Four estimates tested against bounds for the five-state quantum Potts model on two triangles that share a side

The bonds ⟨ij⟩ are 1–2, 1–3, 2–3, 2–4, 3–4. Each site has one of five colours. A bond with equal colours has energy J, and each change of one site's colour has amplitude −h. On which side of the lowest eigenvalue E₀ do the usual estimates from three moments of a state φ fall?
  (a) J = 4 on 2–3 and 2 elsewhere; h = 1 on sites 1, 4 and 3 elsewhere; φ is built from a configuration of lowest energy
  (b) J = 4 on 2–3 and −6 elsewhere; h = 1 on sites 1, 4 and 2 elsewhere; φ is built from a configuration of lowest energy

Bounds are rounded outwards (lower ones down, upper ones up), while estimates and Ritz values are rounded to the nearest. Percentages come from the rounded numbers as printed.

(a) No off-diagonal element is positive, so by Perron–Frobenius some ground state is nonnegative and has every symmetry. Up to the site permutations (1 4) and (2 3), and renaming the colours, the amplitudes (with their weights) are ψ₁ on AAAA (5), ψ₂ on AAAB (40), ψ₃ on AABA (40), ψ₄ on AABB (40), ψ₅ on AABC (240), ψ₆ on ABBA (20), ψ₇ on ABBC (60), ψ₈ on ABCA (60), ψ₉ on ABCD (120). The weight w counts the configurations that share an amplitude. H is symmetric for the squared norm Σ wψ², and ⟨H⟩ = Σ wψ(Hψ)/Σ wψ². On the amplitudes, H acts as
  (Hψ)₁ = 12ψ₁ − 8ψ₂ − 24ψ₃
  (Hψ)₂ = −ψ₁ + 5ψ₂ − 6ψ₄ − 18ψ₅ − ψ₆ − 3ψ₇
  (Hψ)₃ = −3ψ₁ − 5ψ₃ − 2ψ₄ − 6ψ₅ − 3ψ₆ − 9ψ₈
  (Hψ)₄ = −6ψ₂ − 2ψ₃ + 4ψ₄ − 24ψ₅
  (Hψ)₅ = −3ψ₂ − ψ₃ − 4ψ₄ − 10ψ₅ − 3ψ₇ − ψ₈ − 8ψ₉
  (Hψ)₆ = −2ψ₂ − 6ψ₃ + 4ψ₆ − 6ψ₇ − 18ψ₈
  (Hψ)₇ = −2ψ₂ − 12ψ₅ − 2ψ₆ − 12ψ₉
  (Hψ)₈ = −6ψ₃ − 4ψ₅ − 6ψ₆ − 12ψ₈ − 4ψ₉
  (Hψ)₉ = −16ψ₅ − 6ψ₇ − 2ψ₈ − 8ψ₉

φ = (0, 0, 0, 0, 0, 0, 0, 1, 0) has Hφ = (0, 0, −9, 0, −1, −18, 0, −12, −2) and H²φ = (216, 36, 213, 42, 47, 198, 72, 318, 56). Its means of H, H² and H³ are −720/60, 19080/60, −401640/60, so its energy is η = −12, with variance σ² = 174 and third central moment κ = 1298. In the span of φ and Hφ, the Ritz values are η + y ± √(y² + σ²) with y = κ/(2σ²), here −1439/174 ± √(421201/30276 + 174) ≈ −21.978, 5.438, and φ's squared overlap with the lower state is p = [1 + y/√(y² + σ²)]/2 ≈ 0.636.

For any positive ψ, the lowest level is a weighted average of the entry-by-entry ratios Hψ/ψ, as the overlap of ψ with that nonnegative ground state shows. So the least ratio is a lower bound (Barta), while ⟨H⟩ is an upper bound. ψ = (32, 38, 43, 43, 47, 46, 46, 52, 52) gives Hψ = (−952, −1130, −1285, −1270, −1405, −1362, −1356, −1554, −1548), with ratios of about −29.75, −29.74, −29.88, −29.53, −29.89, −29.61, −29.48, −29.88, −29.77. The least gives E₀ ≥ −1405/47 ≥ −29.8937, and ⟨H⟩ = (−152320 − 1717600 − 2210200 − 2184400 − 15848400 − 1253040 − 3742560 − 4848480 − 9659520)/(5120 + 57760 + 73960 + 73960 + 530160 + 42320 + 126960 + 162240 + 324480) ≤ −29.7907.

Hence −29.8937 ≤ E₀ ≤ −29.7907, a gap of 0.35% of the trial energy's depth below the best unsymmetrized configuration (at 0). Numerically (uncertified) E₀ ≈ −29.7914, so the lower bound has over 99% of the slack.

Set against that enclosure, the estimates from φ (with the Ritz values and p unrounded) are
  Weinstein, η − σ: −25.191, above E₀
  Temple, η − σ²/(β − η) with the upper Ritz value for β: −21.978, above E₀
  Davidson, which multiplies the lower Ritz value's gain on η by 2 − p: −25.610, above E₀
  connected moments, η − σ⁴/κ: −35.325, below E₀
Temple's formula has returned the lower Ritz value, an upper bound: it needs a β that is at most the second level. Weinstein's interval η ± σ always holds some level, but here not the lowest.

(b) Now
  (Hψ)₁ = −20ψ₁ − 8ψ₂ − 16ψ₃
  (Hψ)₂ = −ψ₁ − 11ψ₂ − 4ψ₄ − 12ψ₅ − ψ₆ − 3ψ₇
  (Hψ)₃ = −2ψ₁ − 18ψ₃ − 2ψ₄ − 6ψ₅ − 2ψ₆ − 6ψ₈
  (Hψ)₄ = −4ψ₂ − 2ψ₃ − 12ψ₄ − 18ψ₅
  (Hψ)₅ = −2ψ₂ − ψ₃ − 3ψ₄ − 15ψ₅ − 2ψ₇ − ψ₈ − 6ψ₉
  (Hψ)₆ = −2ψ₂ − 4ψ₃ + 4ψ₆ − 6ψ₇ − 12ψ₈
  (Hψ)₇ = −2ψ₂ − 8ψ₅ − 2ψ₆ − 8ψ₉
  (Hψ)₈ = −4ψ₃ − 4ψ₅ − 4ψ₆ − 8ψ₈ − 4ψ₉
  (Hψ)₉ = −12ψ₅ − 4ψ₇ − 2ψ₈ − 6ψ₉

φ = (1, 0, 0, 0, 0, 0, 0, 0, 0) has Hφ = (−20, −1, −2, 0, 0, 0, 0, 0, 0) and H²φ = (440, 31, 76, 8, 4, 10, 2, 8, 0). Its means of H, H² and H³ are −100/5, 2200/5, −51320/5, so η = −20, with σ² = 40 and κ = 136. The Ritz values are −183/10 ± √(289/100 + 40) ≈ −24.849, −11.751, and p ≈ 0.630.

ψ = (40, 13, 19, 15, 10, 7, 6, 8, 7) gives Hψ = (−1208, −388, −574, −450, −302, −206, −176, −236, −202), with ratios of about −30.2, −29.85, −30.21, −30, −30.2, −29.43, −29.33, −29.5, −28.86. The least gives E₀ ≥ −574/19 ≥ −30.2106, and ⟨H⟩ = (−241600 − 201760 − 436240 − 270000 − 724800 − 28840 − 63360 − 113280 − 169680)/(8000 + 6760 + 14440 + 9000 + 24000 + 980 + 2160 + 3840 + 5880) ≤ −29.9701.

Hence −30.2106 ≤ E₀ ≤ −29.9701, a gap of 2.4% of the trial energy's depth below the best unsymmetrized configuration (at −20). Numerically E₀ ≈ −29.9788, so the lower bound has 96% of the slack.

Set against that enclosure, the estimates from φ (with the Ritz values and p unrounded) are
  Weinstein: −26.325, above E₀
  Temple: −24.849, above E₀
  Davidson: −26.644, above E₀
  connected moments: −31.765, below E₀